Laser alignment of difluorosilane at 3000 GW/cm²

Treat difluorosilane (SMILES F[SiH2]F) as a rigid rotor with polarizabilities 3.84, 3.87 and 4.06 Å³ along its principal axes of inertia a, b and c (B3LYP/def2-SVPD), in a linearly polarized, nonresonant laser. With no angular momentum about the polarization, a state is a function of the polarization's direction n = (x, y, z) in that frame. In GHz, with L = −i n×∇ on the unit sphere, rounded rotational constants, a coupling of 0.3163 per Å³·GW/cm² and an isotropic shift dropped,

H = 23.7 L_x² + 7.47 L_y² + 6.11 L_z² − 28y² − 209z².

Ignoring nuclear spin, bound the ground level E, the distance δ to the lowest level that is odd under n → −n, and the alignment ⟨z²⟩. All claims are about this model, not about experiment.

Bounds, including derived ones, are rounded outwards (lower ones down, upper ones up). Percentages come from the printed numbers.

Write X = x², Y = y² and Z = z², so that X + Y + Z = 1. Since ‖(iL_x − w·yz)ψ‖² ≥ 0, L_x² ≥ w(Z − Y) − w²YZ for any real w, and cyclically for the other axes. The choices w = (2.24, −4.4, 2.2) give

23.7 L_x² ≥ 53.088(Z − Y) − 118.91712YZ,
7.47 L_y² ≥ −32.868(X − Z) − 144.6192ZX,
6.11 L_z² ≥ 13.442(Y − X) − 29.5724XY,

so H ≥ U ≈ −46.31X − 67.65Y − 123.04Z − 118.92YZ − 144.62ZX − 29.57XY. A quadratic on a triangle is lowest at a corner, or at a stationary point of an edge or of the inside. The corners give −46.31, −67.65 and −123.04, and the stationary points −131.53 at (0, 0.267, 0.733), −131.01 at (0.235, 0, 0.765), −68.22 at (0.139, 0.861, 0) and −131.77 at (0.091, 0.177, 0.731). Hence E ≥ −131.8, where the potential alone gives −209.

The table shows what each square is worth, with the other w's optimized again. If the w's add to zero, U is the local energy of the exponential of a quadratic form, as in Barta's method. Slack is the distance to the best upper bound below, −121.6092095, relative to the zero-point energy 87.4.

choice | bound | slack
all three free | −131.8 | 12%
sum zero: (2.24, −4.4, 2.16) | −131.8 | 12%
without 23.7 L_x² | −170.1 | 55%
without 7.47 L_y² | −151.6 | 34%
without 6.11 L_z² | −132.5 | 12%

Here the third free parameter gains almost nothing over Barta's form.

From above, |z|² has ⟨z²⟩ = 5/7 and energy 31.17·4/3 − 209·5/7 − 28/7, so E ≤ −111.7, too high by 11% of the zero-point energy. To converge, keep the spherical harmonics of one parity up to degree J (Ritz's upper bound), and among the rest replace the potential by −209. That lowers H and leaves only degree J + 2 coupled, while higher degrees lie above 6.11(J + 4)(J + 5) − 209.

J (even, odd) | E | odd level | δ | time
0, 1 | [−184, −79] | [−142, −99] | [−63, 85] | 10 ms
2, 3 | [−125.9, −118.0] | [−117.4, −116.0] | [0.6, 9.9] | 10 ms
4, 5 | [−121.65, −121.50] | [−116.869, −116.851] | [4.63, 4.80] | 10 ms
6, 7 | [−121.6095, −121.6082] | [−116.86514, −116.86502] | [4.7430, 4.7445] | 20 ms
8, 9 | [−121.6092146, −121.6092095] | [−116.86511781, −116.86511750] | [4.74409, 4.74410] | 30 ms

This passes the three squares at J = 2. Without the laser δ would be 13.58, so it is now 0.35 of that. E is concave in the coefficient 209 of −z², with slope −⟨z²⟩. It is at least −120.215 at 207 and −123.0074 at 211, and at most −121.6092 midway. So (−120.215 + 121.6092)/2 ≤ ⟨z²⟩ ≤ (−121.6092 + 123.0074)/2, and the c axis of difluorosilane has 0.6971 ≤ ⟨z²⟩ ≤ 0.6991. The last Ritz state has means (0.105, 0.197, 0.698) for (X, Y, Z), uncertified.

Gaps and ratios use the printed bounds unless stated. Intermediate decimals and uncertified values are each rounded from full precision.